A one-dimensional cluster A₂B with contact forces

The real line holds two bosons A of mass 4 and one particle B of mass 5. H = Σpᵢ²/2mᵢ + Σgᵢⱼδ(xᵢ − xⱼ) over three pairs (ħ = 1), where g(AA) = −1 and g(AB) = −1. Is A₂B stable, and where is the bottom E of its spectrum?

Decimal bounds, including those on the margin of stability, are rounded outwards (lower ones down, upper ones up). Percentages come from the printed bounds.

A pair of reduced mass μ has the cusp exp(−κ|x|), with κ = −μg: κ(AA) = 1 × 2 = 2 and κ(AB) = 1 × 20/9 = 20/9. So A₂ is bound at −½ × 2 × 1 = −1 and AB is bound at −½ × 20/9 × 1 = −10/9.

Hall–Post: the internal kinetic energy is the sum of the pairs' relative ones with weights (mᵢ + mⱼ)/13, and each weight divides that pair's energy. That gives E ≥ −1/(8/13) − 2 × (10/9)/(9/13) = −3133/648 ≥ −4.83488.

Barta: E is at least the least Hψ/ψ of any positive ψ. The product ψ of the three cusps cancels every δ, and decays in each gap at the rate a = Σκ of the pairs spanning it. With vᵢ = −∂ᵢ ln ψ/mᵢ, the two orderings up to reflection have
ordering | a | v | Hψ/ψ = −Σ½mv² | probability
AAB | 38/9, 40/9 | −19/18, −1/18, 8/9 | −361/162 − 1/162 − 160/81 = −341/81 | 19/29
ABA | 38/9, 38/9 | −19/18, 0, 19/18 | −361/162 − 361/162 = −361/81 | 10/29
The least value, in ABA, proves E ≥ −361/81 ≥ −4.45680. The probabilities go as 1/Πa, halved for ABA with no separate mirror image, and averaging gives E ≤ −1121/261 ≤ −4.29501.

The v need not be a gradient. Squaring ∂ᵢ + mᵢvᵢ proves E ≥ −max Σ½mv² whenever the separation speeds of two neighbours, before and after their exchange, add up to at least −2g: 2 for AA and 2 for AB. The optimum rounds to this, with v reversed and negated in mirror images.
ordering | v | Σ½mv²
AAB | −1.06, −0.06, 0.9 | 4.2794
ABA | −1.04, 0, 1.04 | 4.3264
In AAB, for instance, AA has 2 × 1 = 2 and AB has 0.96 + 1.04 = 2 with ABA. Hence E ≥ −4.3264.

For an upper bound, let the rate in a gap depend freely on the two groups that it separates: a = 4.2 for A–AB and 4.5 for B–A₂.
ordering | probability | v | Σ½mv² | contacts Σga
AAB | 0.6512 | −1.05, −0.075, 0.9 | 4.241 | −4.2 − 4.5 = −8.7
ABA | 0.3488 | −1.05, 0, 1.05 | 4.410 | −4.2 − 4.2 = −8.4
The unrounded entries give E ≤ −4.29523, and sums of 3, 8 and 24 such functions, with identical particles told apart and then symmetrized, give −4.29544, −4.29550 and −4.29555 (0.52 s).

Against E ≤ −4.29555, relative gaps are 13% for Hall–Post, 3.8% for Barta and 0.0084% for the unrounded v, whose bound is −4.29591 (6 ms). Uncertified, the optimum's multipliers (and the trial state) give probability 0.648 (0.651) to AAB and 0.352 (0.349) to ABA, while ⟨δ⟩ is 2.76 (2.75) for AA and 2.92 (2.92) for AB.

Thresholds are −10/9 for A + AB and −1 for B + A₂. So A₂B is stable, by at least 3.18443 and at most 3.18480, against A + AB.